The transverse-field Ising model on a gyroelongated triangular bipyramid, at Γ = 3

With Pauli matrices on 8 sites, H = C − Γ Σ Xᵢ and C = Σ J ZᵢZⱼ over 18 bonds:
J = 2 on 1–2, 1–3, 2–3, 4–5, 4–6, 5–6
J = 1 on 1–7, 2–7, 3–7, 4–8, 5–8, 6–8
J = −1 on 1–4, 1–5, 2–5, 2–6, 3–4, 3–6
Bound the lowest energy E₀.

Bounds are rounded outwards (lower ones down, upper ones up), and the values g(b) are rounded down before they are summed. Errors come from the printed bounds.

C is least, −8, in 18 configurations, such as {1,4,5,7} down, which frustrates 1–7, 2–3, 2–5, 3–4, 4–5, 6–8. So −8 − 8×3 = −32 ≤ E₀ ≤ −24, the energy with every X = 1. Give each site half of its bonds' energy, of size at most ½Σ|J|. Xᵢ anticommutes with that, so E₀ ≥ −2×√(3² + 1.5²) − 6×√(3² + 3.5²) ≥ −34.367. That ignores frustration. Sharing out only 0.35C, and bounding the rest by C's minimum, E₀ ≥ −0.65×8 − 2×√(3² + 0.525²) − 6×√(3² + 1.225²) ≥ −30.734.

No off-diagonal element is positive, so E₀ ≥ min Hψ/ψ over configurations, for any ψ > 0 (Barta). Take ψ = r^(C/2) with r = 0.885. If flipping site i raises C by 2bᵢ, then Hψ/ψ = Σ g(bᵢ) with g(b) = −b/2 − 3×0.885ᵇ, which is at least −4.776 at b = 7, −4.129 at 5, −3.58 at 3, −3.155 at 1, −2.89 at −1, −2.829 at −3, −3.026 at −5, −3.556 at −7. The worst configuration at each value of C:
C | configurations | down spins of the worst | Hψ/ψ
−8 | 18 | {1,4,5,7} | 2g(5) + 6g(1) ≥ −27.188
−6 | 36 | {1,3,4} | g(7) + g(5) + 3g(1) + 3g(−1) ≥ −27.04
−4 | 36 | {1,3,4,7} | 2g(7) + 6g(−1) ≥ −26.892
−2 | 48 | {1…5} | 3g(3) + 2g(1) + g(−1) + 2g(−3) ≥ −25.598
0 | 32 | {1,2,4,7} | 2g(5) + 4g(−1) + 2g(−3) ≥ −25.476
2 | 12 | {4,5,7} | g(5) + g(3) + g(1) + 2g(−1) + 2g(−3) + g(−5) ≥ −25.328
4 | 24 | {1,2,3,4} | g(7) + g(3) + g(−1) + 4g(−3) + g(−5) ≥ −25.588
6 | 16 | {1} | g(3) + 2g(1) + g(−1) + 2g(−3) + 2g(−5) ≥ −24.49
8 | 12 | {1,2} | g(5) + g(1) + 2g(−1) + g(−3) + 2g(−5) + g(−7) ≥ −25.501
10 | 12 | {1,2,7} | g(7) + g(−1) + 3g(−3) + 2g(−5) + g(−7) ≥ −25.761
12 | 4 | {4,5,6,7} | 2g(3) + 6g(−5) ≥ −25.316
18 | 4 | {1,2,3} | g(3) + g(−3) + 3g(−5) + 3g(−7) ≥ −26.155
24 | 2 | {1,2,3,7} | 2g(−3) + 6g(−7) ≥ −26.994
So Barta's bound is E₀ ≥ −27.188.

The eigenvector certifies −26.03893 ≤ E₀ ≤ −26.03892. It has mean X ≈ 0.94, and weight ≈ 0.18 on the 18 minima of C. Optimized Barta and Rayleigh bounds, with sizes counted after symmetry, and errors from that upper end relative to the 2.03892 that it gains below −24:
  log ψ ∝ C (1 parameter): −27.170 (55%) and −26.001 (1.9%)
  a weight per bond (3 parameters): −27.106 (52%) and −26.005 (1.7%)
  + ZᵢZⱼ at distance 2 (5 parameters): −26.261 (11%) and −26.0377 (0.060%)
  + all ZᵢZⱼ (6 parameters): −26.224 (9.1%) and −26.0378 (0.055%)
  + any function of each bᵢ (12 parameters): −26.052 (0.64%) and −26.03890 (<0.01%)
Minimizing ⟨H⟩ subject only to ⟨O†O⟩ ≥ 0 needs no enumeration. It gives −26.149 (5.4%; 20 moments) with O spanned by 1 and single Paulis, −26.149 (5.4%; 42 moments) with bond ZZ too and −26.03934 (0.021%; 219 moments, 0.5 s) with all bond strings.

The two simple lower bounds at other fields, each retuned, with wC shared out among the sites and the rest bounded by C's minimum:
Γ | w | anticommutation ≥ | r | Barta ≥ | E₀ ≤
0.25 | 0.05 | −9.96 | 0.65 | −9.04 | −8.37
1 | 0.1 | −15.58 | 0.784 | −13.30 | −12.01
10 | 1 | −83.80 | 0.9557 | −81.35 | −80.77